15 particles with the Coulomb repulsion 1/r in a periodic 3D cell

15 identical classical particles lie in a periodic cell of volume 15, which is the primitive cell of a bcc lattice. They and their images interact by v(r) = 1/r, in a uniform neutralizing background. Enclose e₀, the least value of the energy per particle e.

Bounds, including those on the frustration, are rounded outwards (lower ones down, upper ones up). Gaps come from the printed bounds.

The edges are 2.691, 2.691, 2.691, and the wave exp(2πik·x) with indices (n₁ n₂ n₃) has k² = q/4.827, where q = n₁² + n₂² + n₃² + n₁n₂ + n₁n₃ + n₂n₃. Take Ewald's split v = s + w with s = erfc(√π r)/r, and let a hat denote the Fourier transform. Then e = b + ½ Σ s(r) + ½ Σ m ŵ(k). The first sum is over a particle's partners and images, averaged over particles, and the second over k ≠ 0, with m = |Σ exp(2πik·x)|²/225. The constant is b = [−ŝ(0) − w(0)]/2 = −1.5. Both sums are nonnegative, and a particle's own images give 2.27×10⁻¹¹, so e₀ ≥ −1.5000.

A Bravais lattice fits if its reciprocal basis has integer indices with determinant ±15. The best found are:
basis | q | first three r (partners) | ½ Σ s | ½ Σ m ŵ | e, at most
(2 −1 −2) (1 2 −1) (1 0 2) | 5, 5, 7 | 1.036 (2), 1.111 (8), 1.39 (4) | 0.02918 | 0.03344 | −1.4373
(2 1 −1) (2 −2 −1) (1 1 −3) | 5, 5, 6 | 1.031 (2), 1.056 (4), 1.185 (4) | 0.03064 | 0.03463 | −1.4347
(1 −2 −1) (2 −2 1) (2 1 −2) | 5, 5, 5 | 0.988 (2), 1.031 (2), 1.036 (2) | 0.03508 | 0.03913 | −1.4257
(2 −1 −1) (1 −3 2) (1 0 2) | 3, 7, 7 | 0.897 (2), 0.949 (2), 1.031 (2) | 0.0565 | 0.0812 | −1.3623
None of 304 numerical descents beats the first.

Following Delsarte and Yudin, move a function g(x) = Σ g_k cos(2πk·x)/15 from the first sum to the second. Both stay nonnegative if g lies below s summed over images and g_k ≥ −ŵ(k), and the bound rises by [g₀ − g(0)]/2. Linear programs find g, and Taylor bounds on boxes prove the inequality. Gaps are relative to the 0.0627 between b and the upper bound. Unused waves have g_k = 0, so their ½ Σ m ŵ is dropped, which is listed for the best trial on the same scale. The relaxed (dual) optimum can give an unused wave an impossible m ≤ −0.002, and the first with k² < 5.5 is named.
q up to | waves | lower bound | gap | dropped | violated | seconds
1 | 12 | −1.4950 | 92% | 53% | m(1 1 −1) = −0.60 | 0.1
3 | 42 | −1.4770 | 63% | 53% | m(2 0 0) = −0.14 | 0.2
5 | 78 | −1.4662 | 46% | 15% | m(3 1 −2) = −0.064 | 0.3
11 | 224 | −1.4432 | 9.4% | under 0.1% | m(4 0 −2) = −0.029 | 0.2
17 | 428 | −1.4429 | 8.9% | under 0.1% | m(5 −1 −1) = −0.016 | 0.5
23 | 674 | −1.4429 | 8.9% | under 0.1% | – | 0.3
So −1.4429 ≤ e₀ ≤ −1.4373.

Some waves of the best certificate, with m averaged over those related by symmetry (uncertified; 0 means zero within the solvers' tolerance):
indices | number | q | k | ŵ | ŵ + g_k | m, relaxed | m, trial
(1 0 0) | 12 | 1 | 0.455 | 0.802 | 0.787 | 0 | 0
(1 1 −1) | 6 | 2 | 0.644 | 0.209 | 0.184 | 0 | 0
(2 0 −1) | 24 | 3 | 0.788 | 0.0727 | 0.0493 | 0 | 0
(2 0 0) | 12 | 4 | 0.910 | 0.0284 | 0.0118 | 0 | 0
(2 1 −1) | 24 | 5 | 1.018 | 0.0119 | 0 | 0.074 | 0.17
(3 −1 −1) | 8 | 6 | 1.115 | 0.00516 | 0 | 0.69 | 0
(3 0 −1) | 48 | 7 | 1.204 | 0.00231 | 0 | 0.065 | 0.17
(2 2 −2) | 6 | 8 | 1.287 | 0.00105 | 0 | 0.64 | 0
(3 0 0) | 12 | 9 | 1.365 | 0.000488 | 0 | 0.0060 | 0
(3 1 −1) | 24 | 10 | 1.439 | 0.000229 | 0.00043 | 0 | 0.17
Over all waves, and from unrounded values, the trial's ½ Σ (ŵ + g_k) m is 16% of the gap, with 16% from (3 1 −1), and its pairs' s − g is the rest.

The infinite bcc crystal has e = −1.44423. This cell provably frustrates it, by between 0.0013 and 0.0070 per particle.